The magnetization curve of a spin-½ Heisenberg strip with three sites, two triangles and one pendant spin per cell

Each cell n ∈ ℤ has spins aₙ, bₙ and cₙ of length ½ (ħ = 1), and

H = H₀ − h Sᶻ_total, with H₀ = Σₙ [aₙ·bₙ + aₙ·cₙ + cₙ·aₙ₊₁ + aₙ·aₙ₊₁ + cₙ·cₙ₊₁].

Bound M, the ground state's Sᶻ per cell, for h ≥ 0.

Bounds on energies, M and h are rounded outwards (lower ones down, upper ones up). Widths come from the printed bounds.

Let e(h) be the ground-state energy per cell. At h = 2.4, the translates of

K = a₂·b₂ + a₂·c₂ + c₂·a₃ + a₂·a₃ + c₁·c₂ − 1.5 aᶻ₂ − 0.9 aᶻ₃ − 2.4 bᶻ₂ − 0.75 cᶻ₁ − 1.65 cᶻ₂

add up to H. The lowest sectors of K begin at −1.776 for total Sᶻ = −½ (10 states), −2.928 for ½ (10), −2.9741 for 3/2 (5) and −2.35 for 5/2 (1). So e(2.4) ≥ −2.975.

Below, L ≤ e comes in the same way from clusters of up to ten spins, with the best added operator that cancels between translates. These are separate certificates, which are not printed, and L(2.4) = −2.766 improves on the bound from K. A matrix-product state with ⟨H₀⟩ ≤ ε and magnetization m (both rounded safely) gives e ≤ U = ε − hm, rounded up. Reversing all spins shows that M ≥ 0 for h > 0. A ground state at h is a trial state at h′, so (h′ − h)M ≤ U(h) − L(h′), and the best h′ on each side gives the last column. A cluster certificate proves M = 1.5 for h > 3.582.

h | ε | m | U | L | proved M
0 | −1.3643 | 0 | −1.3643 | −1.409 | within ±0.16
0.3 | −1.3547 | 0.0639 | −1.3738 | −1.412 | 0 to 0.32
0.6 | −1.1977 | 0.3691 | −1.4191 | −1.467 | 0.02 to 0.61
0.9 | −1.1154 | 0.5 | −1.5654 | −1.612 | 0.32 to 0.72
1.2 | −0.9747 | 0.6256 | −1.7254 | −1.783 | 0.43 to 0.83
1.5 | −0.8048 | 0.75 | −1.9298 | −1.992 | 0.52 to 0.91
1.8 | −0.6629 | 0.8333 | −2.1628 | −2.22401 | 0.63 to 1.01
2.1 | −0.3258 | 1 | −2.4258 | −2.472 | 0.72 to 1.09
2.4 | −0.215 | 1.048 | −2.7302 | −2.766 | 0.86 to 1.15
2.7 | −0.076 | 1.1025 | −3.0527 | −3.079 | 0.96 to 1.20
3 | 0.0989 | 1.1637 | −3.3922 | −3.415 | 1.04 to 1.27
3.3 | 0.3538 | 1.2444 | −3.7527 | −3.771 | 1.12 to 1.33
3.6 | 1.25 | 1.5 | −4.15 | −4.15 | 1.5

The trial magnetization rises at every step of this grid until it saturates.

At h = 1.8, the rows 1.2 and 2.4 give (−1.783 + 2.1628)/0.6 ≤ M ≤ (−2.1628 + 2.766)/0.6. That interval depends on the cluster (a run of sites in the order a₁, b₁, c₁, a₂, …) as follows. The row c₁…a₃ beats the −2.975 of K on the same cluster, because K has only simple weights and no other added operator.

best of up to three clusters of each length, by the sum of both L | L(1.2) | L(2.4) | M(1.8) | width, as a part of saturation | time
c₁…a₃ | −2.187 | −2.95001 | 0 to 1.32 | 88% | 0.09 s
a₁…c₂ | −2.16 | −2.941 | 0.004 to 1.30 | 86% | 0.2 s
a₁…a₃ | −1.957 | −2.799 | 0.34 to 1.07 | 49% | 0.2 s
c₁…a₄ | −1.829 | −2.789 | 0.55 to 1.05 | 33% | 0.4 s
a₁…c₃ | −1.818 | −2.786 | 0.57 to 1.04 | 31% | 2 s
first table (up to 10 spins) | −1.783 | −2.766 | 0.63 to 1.01 | 25% | 14 s

The rounded table can't prove an exactly flat plateau, but it limits how wide one can be. A state of magnetization M has ⟨H₀⟩ ≥ L + hM for every row of the first table. To be a ground state it must lie at or below every trial energy, which is possible only between the fields listed here for chosen values of M.

M | ⟨H₀⟩ ≥ | lowest h | highest h
0 | −1.409 | 0 | (−1.1977 + 1.409)/0.3691 ≤ 0.58
1/2 | −1.162 | (−1.162 + 1.3547)/(0.5 − 0.0639) ≥ 0.44 | (−0.8048 + 1.162)/(0.75 − 0.5) ≤ 1.43
1 | −0.366 | (−0.366 + 0.6629)/(1 − 0.8333) ≥ 1.78 | (−0.076 + 0.366)/(1.1025 − 1) ≤ 2.83